A donor with three different masses

The masses along x, y and z are 1, 1.25 and 2.5. In effective atomic units H = ½p_x² + 0.4p_y² + 0.2p_z² − 1/r. Enclose E, the lowest level with even parity under x → −x, odd parity under y → −y and even parity under z → −z, in the 3D continuum.

Bounds are rounded outwards (lower ones down, upper ones up). Gaps and percentages come from the printed numbers.

Lowering every inverse mass to 0.4 leaves a Coulomb level with n = 2, so E ≥ −1/(2·0.4·2²) ≥ −0.3125. The kinetic energy contains 0.2(p_x² + p_y² + p_z²) and 0.2(p_x² + p_y²). Each can take part of the charge, as a Coulomb problem in 3 and 2 dimensions with n ≥ 2 and 3/2. Shares in the ratio 1.6 : 0.9 give E ≥ −1/5 ≥ −0.2000. From above, the trial function r e^(−λr) with nℓ, abs(m) = 2p, 1 has ⟨H⟩ = 0.38λ² − 0.5λ, and λ = 0.66 gives E ≤ −0.1644.

To prove E ≥ ε, show that H − ε has no negative eigenvalue. For a share t of the kinetic energy, write H − ε = [t(p² + λ²)/2 − 1/r] + W. The bracket is diagonal in the Sturmians, which are Coulomb functions with the common exponent λ and ⟨1/r⟩ = 1. Its entries are tλn − 1, with n = radial nodes + ℓ + 1, so only the first few are negative. W is a sum of squares ‖Xψ‖². Projecting each Xψ on a few Sturmians can only lower it, and leaves a finite matrix (Bazley–Fox).

Take t = 0.4, λ = 0.93 and ε = −0.173, so that W = 0.3p_x² + 0.2p_y² + 0.00002. Drop the last term, which is positive. Let c₁ to c₈ be ψ's coefficients on (nℓ, abs(m)) = (2p, 1), (3p, 1), (4p, 1), (4f, 3), (4f, 1), (5p, 1), (5f, 3), (5f, 1). The bracket is nonnegative on all others, and on these it gives
  −0.256c₁² + 0.116c₂² + 0.488c₃² + 0.488c₄² + 0.488c₅² + 0.86c₆² + 0.86c₇² + 0.86c₈².
Projected on n ≤ 4, the term in p_x² adds
  0.1063(c₁ + (3/8)c₂ − (√10/10)c₃ − (3/2)c₄ + (√15/10)c₅ − (3√5/40)c₆ − (3√2/8)c₇ + (√30/40)c₈)²
  + 0.1046(c₂ − (√5/5)c₆ − √2 c₇ + (√30/15)c₈)².
The term in p_y² adds
  0.2185(c₁ + (33/74)c₂ − (8√10/185)c₃ + (18/37)c₄ + 0.3768c₅ − (6√5/185)c₆ + (9√2/74)c₇ + (9√30/370)c₈)²
  + 0.2488(c₂ + (7√10/55)c₃ − (1/33)c₄ − (√15/165)c₅ − (4√5/55)c₆ + (3√2/11)c₇ + (3√30/55)c₈)²
  + 0.2131(c₃ − (√10/42)c₄ − (√6/42)c₅ + (√2/2)c₆ − (2√5/21)c₇ − (2√3/21)c₈)²
  + 0.1063(c₄ + (√2/4)c₇)²
  + 0.1063(c₅ + (√2/4)c₈)²
  + 0.09300(c₆)²
  + 0.09300(c₇)²
  + 0.09300(c₈)².
The sum has the diagonal 0.0688, 0.528, 0.756, 0.887, 0.642, 1.09, 1.26, 1.01. Eliminating c₈ down to c₁ gives the pivots 1.01, 1.26, 1.09, 0.639, 0.870, 0.735, 0.487, 0.0039. With no negative pivots, E ≥ −0.173.

Now every square is projected on n ≤ N + 1 and ℓ ≤ max ℓ + 1. The upper bound is Rayleigh–Ritz's on n ≤ N, with its own λ, and both are checked in interval arithmetic.
N | max ℓ | functions | λ | t | lower | upper | gap/binding | seconds, given λ
2 | 1 | 1 | 0.95 | 0.38 | −0.1727 | −0.1644 | 0.049 | 0.05
3 | 2 | 2 | 0.9 | 0.39 | −0.1721 | −0.1644 | 0.046 | 0.04
4 | 3 | 5 | 1 | 0.33 | −0.16919 | −0.16852 | 0.0040 | 0.04
6 | 5 | 14 | 1.2 | 0.23 | −0.168845 | −0.168773 | 4.3e-4 | 0.05
8 | 7 | 30 | 1.2 | 0.23 | −0.168809 | −0.1687901 | 1.1e-4 | 0.05
11 | 10 | 70 | 1.5 | 0.15 | −0.1687960 | −0.16879340 | 1.5e-5 | 0.06
15 | 11 | 154 | 1.5 | 0.15 | −0.16879413 | −0.168793697 | 2.6e-6 | 0.1
21 | 13 | 336 | 2 | 0.084 | −0.168793750 | −0.168793719 | 1.8e-7 | 0.3
The binding energy obeys 0.168793719 ≤ −E ≤ 0.168793750, and relative gaps use its lower end. The earlier lower bounds fall short of the best upper one by 85% (heaviest mass), 18% (split charge) and 2.5% (the worked projection).

At N = 11 and ε = −0.1687960, W = 0.425p_x² + 0.325p_y² + 0.125p_z² + 0.000046. Without the term in p_x², the bound is −0.234; without p_y², the bound is −0.43; without p_z², the bound is −0.194.

Keeping only the lowest angular momenta, at N = 11 and the same λ, with t searched afresh:
max ℓ | its weight in ψ at N = 21 (uncertified) | lower | upper
1 | 0.9773 | −0.1750 | −0.1644
3 | 0.0221 | −0.16893 | −0.16863
5 | 5.1e-4 | −0.1687995 | −0.1687881
7 | 1.2e-5 | −0.1687961 | −0.16879325

The best Ritz function's moments (uncertified), with the first trial's in brackets, are ⟨1/r⟩ ≈ 0.338 (0.330), ⟨x²⟩ ≈ 4.04 (3.44), ⟨y²⟩ ≈ 10.4 (10.3), ⟨z²⟩ ≈ 2.17 (3.44), ⟨p_x²⟩ ≈ 0.0752 (0.0871), ⟨p_y²⟩ ≈ 0.261 (0.261) and ⟨p_z²⟩ ≈ 0.135 (0.0871).

Other levels, bounded the same way:
sector | level | lower | upper | level − E ≥ | ≤
even in x, even in y, even in z | 1 | −0.71585 | −0.71574 | −0.54706 | −0.54694
even in x, even in y, odd in z | 1 | −0.22000 | −0.21999 | −0.05121 | −0.05119
even in x, odd in y, odd in z | 1 | −0.08806 | −0.08804 | 0.08073 | 0.08076

Varying the mass along z:
mass along z | binding at least | at most
0.75 | 0.13392 | 0.13394
1.75 | 0.15892 | 0.15894
2.5 | 0.16879 | 0.16880
3.5 | 0.17762 | 0.17764